Hydrogen in a hard sphere with a cubic field and a magnetic field

In atomic units and without spin, H = ½(p + A)² − 1/r + 0.003(x⁴ + y⁴ + z⁴ − 3x²y² − 3y²z² − 3z²x²), with A = 0.25(−y, x, 0), in the continuum ball r < 4, with ψ = 0 at its wall. Enclose E, the lowest level with L_z ≡ 1 mod 4 and odd parity in z. Levels are counted within that sector.

Bounds are rounded outwards (lower ones and floors down, upper ones up). Gaps come from the printed numbers.

Split off U = 0.003(x⁴ + y⁴ + z⁴ − 3x²y² − 3y²z² − 3z²x²) + 0.03125(x² + y²), which is at least −0.512 in the ball. The rest, including 0.25L_z, separates, and local energies bound its first levels:
level | orbital (m) | at least | with U = −0.512
1 | 3d (1) | 0.8713 | 0.3593
2 | 5g (−3) | 0.9799 | 0.4679
3 | 5g (1) | 1.9799 | 1.4679

Try f = r²(4 − r)Y(2, 1), where Y(ℓ, m) are normalized spherical harmonics with Condon–Shortley signs.
  (x⁴ + y⁴ + z⁴ − 3x²y² − 3y²z² − 3z²x²)Y(2, 1) = r⁴[−(4/21)Y(2, 1) + (5√6/231)Y(4, 1) − (5√42/231)Y(4, −3) + (5√30030/6006)Y(6, 5) + (5√455/429)Y(6, 1) + (0.033693)Y(6, −3)], and ⟨r⁴⟩ = 10752/143.
  (x² + y²)Y(2, 1) = r²[(4/7)Y(2, 1) − (2√6/21)Y(4, 1)], and ⟨r²⟩ = 448/55.
With ⟨½p²⟩ = 9/8 and ⟨1/r⟩ = 3/8, E ≤ 1.125 − 0.375 + 0.25 − 0.042965 + 8/55 ≤ 1.1025, and the variance is 0.6061. Temple's bound E ≥ ⟨H⟩ − variance/(ρ − ⟨H⟩) needs a floor ρ under level 2 but above ⟨H⟩, and 0.4679 is too low.

To raise it, replace U by sU − 0.512(1 − s), so that every level rises with s. A floor ρ for one level then stays valid at larger s. There, each negative root of (H − ρ)v = μ(H − ρ)²v in a basis gives a floor ρ + 1/μ for one of the levels below (Lehmann). With 168 polynomials, and each s chosen beforehand from their Ritz values:
s | floor used | new floors, from level 1 | seconds, given the matrices
1 | 1.4679 for level 3 | 0.9532, 1.1203 | 0.009
With ρ = 1.1203 as the floor for level 2, the single function f gives E ≥ 1.10249 − 0.6061/0.01781 ≥ −33. Four orthogonal functions, each normalized, do better:
function | row of H | row of H² | coefficient
r²(4 − r)Y(2, 1) | 1.10249, 0.52356, −0.03670, −0.00928 | 1.82154, 3.56707, −0.13409, −0.13360 | 30
r²(4 − r)(r − 14/5)Y(2, 1) | 0.52356, 2.89071, −0.02988, −0.03002 | 3.56707, 15.33970, −0.22712, −0.37765 | −7
r⁴(4 − r)Y(4, −3) | −0.03670, −0.02988, 1.53008, 1.17652 | −0.13409, −0.22712, 5.89799, 15.57404 | 3
r⁴(4 − r)(r − 22/7)Y(4, −3) | −0.00928, −0.03002, 1.17652, 4.61665 | −0.13360, −0.37765, 15.57404, 55.00325 | −1
That mixture has ⟨H⟩ ≈ 920.10432/959 ≈ 0.95944, ⟨H²⟩ ≈ 895.63456/959 ≈ 0.93393 and variance 0.0134, so 0.876 ≤ E ≤ 0.960.

Lehmann's lower bound is Temple's for the best mixture. Here it and Ritz's upper bound use polynomials in r, x, y and z that vanish at the wall, and Δ ≈ 0.167 is the distance to level 2.
degree | functions | Lehmann from 1.1203 | Ritz | gap/Δ | seconds, given the matrices
3 | 1 | −33 | 2 | 210 | 0.003
4 | 2 | 0.880 | 0.961 | 0.49 | 0.003
5 | 5 | 0.918 | 0.958 | 0.24 | 0.003
6 | 8 | 0.934 | 0.955 | 0.13 | 0.003
7 | 14 | 0.942 | 0.954 | 0.072 | 0.003
9 | 30 | 0.95312 | 0.95324 | 7.2e-4 | 0.004
11 | 55 | 0.953207 | 0.953219 | 7.2e-5 | 0.005
13 | 91 | 0.95321816 | 0.95321844 | 1.7e-6 | 0.007
16 | 168 | 0.95321842866 | 0.95321842940 | 4.4e-9 | 0.02
The first floor, 0.4679, is below E itself.

The best function has ⟨x⁴ + y⁴ + z⁴ − 3x²y² − 3y²z² − 3z²x²⟩ ≈ −12.6 (f has −14.3) and ⟨x² + y²⟩ ≈ 3.68 (f has 4.65), and its largest weights are 0.9781 on Y(2, 1), 0.0205 on Y(4, −3), 9.9e-4 on Y(4, 1), 3.0e-4 on Y(6, 1) and 5.2e-5 on Y(6, 5) (uncertified).

Scaling the applied fields:
factor | steps in s | level 2's floor before | after | lower | upper
0.1 | 0 | 1.6037 | 1.6037 | 0.644546 | 0.644548
0.3 | 1 | 1.3513 | 1.5085 | 0.697887 | 0.697889
0.7 | 1 | 0.8465 | 1.2645 | 0.831812 | 0.831813
1 | 1 | 0.4679 | 1.1203 | 0.953218 | 0.953219
1.3 | 1 | 0.2807 | 1.1069 | 0.991598 | 0.991599